Bounds at every coupling for a quadratic-plus-quartic potential in four dimensions

A particle in four dimensions has H = −∇² + V with V = 2r² + gr⁴ (ħ²/2m = 1). E₀ is its lowest energy with angular momentum ℓ = 3. Enclose E₀ for every g > 0 between two values of a single function.

Bounds are rounded outwards (lower ones down, upper ones up). Percentage gaps come from the rounded numbers as printed.

Writing ψ = r³Yf(r), with Y a spherical harmonic, makes f a radial function in 10 dimensions, with ∇²f = f″ + 9f′/r and weight r⁹.

With s = √⟨r²⟩, the uncertainty principle puts the kinetic energy at or above 25/s², and ⟨r⁴⟩ ≥ s⁴. So E₀ ≥ ε(g), the minimum of Φ(s) = gs⁴ + 2s² + 25/s². Setting Φ′ = 0 gives
  g = 25/(2s⁶) − 1/s² and ε = s² + 75/(2s²)
which is the global minimum, as Φ(t) − ε = (t² − s²)²[25/s⁴ + gt²]/t².

The state f = e^(−ar²/2) with a = 5/s² saturates the first inequality, but has ⟨r⁴⟩ = 30/a² = 6s⁴/5. So ε(g) ≤ E₀ ≤ ε(6g/5), and as g → ∞ the ratio of the bounds tends to (6/5)^(1/3) ≈ 1.06. At g = 1/10, 1 and 10, Φ is least near s = 1.758, 1.425 and 1.022, and at 6/5 times those couplings near 1.740, 1.392 and 0.9933.

At three couplings, the last bounds on E₀ and their gap as a share of the kinetic energy are
g | lower | upper | numerical (uncertified) | kinetic energy (uncertified) | gap
1/10 | 15.225 | 15.413 | 15.407 | 8.25 | 2.3%
1 | 20.49 | 21.29 | 21.23 | 12.9 | 6.2%
10 | 36.93 | 39.00 | 38.82 | 25.2 | 8.2%